Ternary alloy on the lattice of corner-sharing octahedra: how to share the energy among clusters

The infinite lattice of corner-sharing octahedra consists of the integer points (x, y, z) with exactly one odd coordinate, with metric R² = x² + y² + z². Each site holds an atom X, Y or Z. An X or Y has the energy −μ, and a pair of them has V, labelled by its symmetry class and species. Z has no energy.

class | R² | example | pairs per site
1 | 2 | (1,0,0) to (0,1,0) | 4
2 | 4 | (0,1,0) to (2,1,0), ends share 2 class-1 neighbours | 2

Bound the ground-state energy per site, E₀, for (V₁_XX, V₁_YY, V₁_XY, V₂_XX, V₂_YY, V₂_XY, μ_X, μ_Y) = (3, 3, 1, −2, −2, 1, 5, 8), (5, 2, 3, 1, 2, −4, 12, 18) and (4, 4, −3, 1, 1, 1, 6, 2).

With θ and P the fractions of sites and of ordered pairs that hold those species, the energy per site is E = 4V₁_XX P₁_XX + 4V₁_YY P₁_YY + 8V₁_XY P₁_XY + 2V₂_XX P₂_XX + 2V₂_YY P₂_YY + 4V₂_XY P₂_XY − μ_X θ_X − μ_Y θ_Y. If a cluster's energy ε averages to E over its symmetry images, then E₀ ≥ min ε. Equal shares divide each coefficient by the number of such terms in the cluster. Optimized shares, from a linear program, move weight between terms that are congruent under the lattice's symmetries. Consistent marginals also allow differences of congruent products that are not in H, which average to zero too. Every bound is checked exactly on all states. The clusters need not be nested, and a site's letter also stands for its value.

sites | cluster | terms in θ_X, θ_Y, P₁_XX, P₁_YY, P₁_XY, P₂_XX, P₂_YY, P₂_XY | states up to symmetry
4 | a (1,0,0), b (0,1,0), c (2,1,0), d (1,2,0) | 4, 4, 4, 4, 8, 2, 2, 4 | 21
6 | a (0,0,−1), b (1,0,0), c (0,1,0), d (2,1,0), e (1,2,0), f (0,0,1) | 6, 6, 8, 8, 16, 2, 2, 4 | 270
8 | a (1,0,0), b (0,1,0), c (2,1,0), d (1,2,0), e (0,0,1), f (2,0,1), g (0,2,1), k (2,2,1) | 8, 8, 12, 12, 24, 6, 6, 12 | 954

The 4-site cluster can be checked by hand. The table below lists its states up to symmetry, with their sums of the terms in θ_X, θ_Y, P₁_XX, P₁_YY, P₁_XY, P₂_XX, P₂_YY, P₂_XY, and their energies.
For (3, 3, 1, −2, −2, 1, 5, 8), equal shares for (θ_X, θ_Y, P₁_XX, P₁_YY, P₁_XY, P₂_XX, P₂_YY, P₂_XY) are (−5/4, −2, 3, 3, 1, −2, −2, 1), which gives ε₁ ≥ −13/2.
For (5, 2, 3, 1, 2, −4, 12, 18), equal shares are (−3, −9/2, 5, 2, 3, 1, 2, −4), which gives ε₂ ≥ −23/2.
For (4, 4, −3, 1, 1, 1, 6, 2), equal shares are (−3/2, −1/2, 4, 4, −3, 1, 1, 1), which gives ε₃ ≥ −14.

abcd | sums of its terms | 4ε₁ | 2ε₂ | 2ε₃
ZZZZ | 0, 0, 0, 0, 0, 0, 0, 0 | 0 | 0 | 0
ZZZX | 1, 0, 0, 0, 0, 0, 0, 0 | −5 | −6 | −3
ZZZY | 0, 1, 0, 0, 0, 0, 0, 0 | −8 | −9 | −1
ZZXX | 2, 0, 1, 0, 0, 0, 0, 0 | 2 | −2 | 2
ZZXY | 1, 1, 0, 0, 1, 0, 0, 0 | −9 | −9 | −10
ZZYY | 0, 2, 0, 1, 0, 0, 0, 0 | −4 | −14 | 6
ZXXZ | 2, 0, 0, 0, 0, 1, 0, 0 | −18 | −10 | −4
ZXXX | 3, 0, 2, 0, 0, 1, 0, 0 | 1 | 4 | 9
ZXXY | 2, 1, 0, 0, 2, 1, 0, 0 | −18 | −7 | −17
ZXYZ | 1, 1, 0, 0, 0, 0, 0, 1 | −9 | −23 | −2
ZXYX | 2, 1, 1, 0, 1, 0, 0, 1 | 2 | −13 | −3
ZXYY | 1, 2, 0, 1, 1, 0, 0, 1 | −1 | −22 | −1
ZYYZ | 0, 2, 0, 0, 0, 0, 1, 0 | −24 | −14 | 0
ZYYX | 1, 2, 0, 0, 2, 0, 1, 0 | −21 | −8 | −15
ZYYY | 0, 3, 0, 2, 0, 0, 1, 0 | −8 | −15 | 15
XXXX | 4, 0, 4, 0, 0, 2, 0, 0 | 12 | 20 | 24
XXXY | 3, 1, 2, 0, 2, 1, 0, 1 | 5 | −1 | −2
XXYY | 2, 2, 1, 1, 2, 0, 0, 2 | 14 | −20 | 0
XYYX | 2, 2, 0, 0, 4, 1, 1, 0 | −26 | 0 | −28
XYYY | 1, 3, 0, 2, 2, 0, 1, 1 | −1 | −17 | 2
YYYY | 0, 4, 0, 4, 0, 0, 2, 0 | 0 | −12 | 32

For (3, 3, 1, −2, −2, 1, 5, 8), take species Y at (1,0,0); species X at (0,1,0); otherwise species Z, with periods (2,0,0), (0,2,0), (0,0,2) (3-site cell). Its moments (θ_X, θ_Y, P₁_XX, P₁_YY, P₁_XY, P₂_XX, P₂_YY, P₂_XY) are (1/3, 1/3, 0, 0, 1/6, 1/3, 1/3, 0), so E₀ ≤ −17/3. The table gives a lowest state of each cluster under equal shares, and its lower bounds. Gaps, in brackets, are relative to the ordering energy (a uniformly random configuration’s energy minus this one’s), −11/9 + 17/3 = 40/9. Consistent marginals gain nothing over optimized shares on these clusters. An entry “same” repeats the bound to its left.

sites | lowest state | equal | optimized
4 | XYYX | −13/2 (19%) | same
6 | ZXYYXZ | −19/3 (15%) | −17/3
8 | ZXXZYYYY | −29/4 (36%) | −17/3

So E₀ = −17/3. On 6 sites equal shares pick ZXYYXZ, which, averaged over the cluster's symmetries, gives ⟨aʸbˣ⟩ = 0 but ⟨dʸeˣ⟩ = 1/2 (aˣ is 1 if a holds X, and otherwise 0), although these are congruent.

For (5, 2, 3, 1, 2, −4, 12, 18), take species Y at (1,0,0), (0,1,0); species X at (1,0,2), (0,1,2); otherwise species Z, with periods (2,2,0), (2,0,2), (0,2,2) (6-site cell). Its moments are (1/3, 1/3, 1/12, 1/12, 1/12, 0, 0, 1/3), so E₀ ≤ −11. Gaps, in brackets, are relative to the ordering energy, −16/3 + 11 = 17/3. Consistent marginals gain nothing over optimized shares on these clusters.

sites | lowest state | equal | optimized
4 | ZXYZ | −23/2 (8.8%) | same
6 | YZYXYY | −27/2 (44%) | −11
8 | ZXYZXYYX | −163/12 (46%) | −11

So E₀ = −11. On 6 sites equal shares pick YZYXYY, which gives ⟨bʸ⟩ = 1/2 but ⟨aʸ⟩ = 1.

For (4, 4, −3, 1, 1, 1, 6, 2), take species Z at (2,1,0), (2,3,0), (0,0,1), (1,2,2), (3,2,2), (0,0,3); species Y at (0,1,0), (0,3,0), (2,0,1), (2,2,1), (0,1,2), (0,3,2), (2,0,3), (2,2,3); otherwise species X, with periods (4,0,0), (0,4,0), (0,0,4) (24-site cell). Its moments are (5/12, 1/3, 1/12, 0, 5/24, 1/6, 1/6, 1/12), so E₀ ≤ −35/6. Gaps, in brackets, are relative to the ordering energy, −8/9 + 35/6 = 89/18. Consistent marginals gain nothing over optimized shares on these clusters.

sites | lowest state | equal | optimized
4 | XYYX | −14 (165%) | same
6 | XZYYXX | −26/3 (57%) | −35/6
8 | ZYYXXXZX | −37/6 (6.7%) | −35/6

So E₀ = −35/6. On 6 sites equal shares pick XZYYXX, which gives ⟨bʸcˣ⟩ = 0 but ⟨dʸeˣ⟩ = 1/2.

The linear programs for the two largest clusters took 0.1 s on 6 sites and 0.4 s on 8 sites.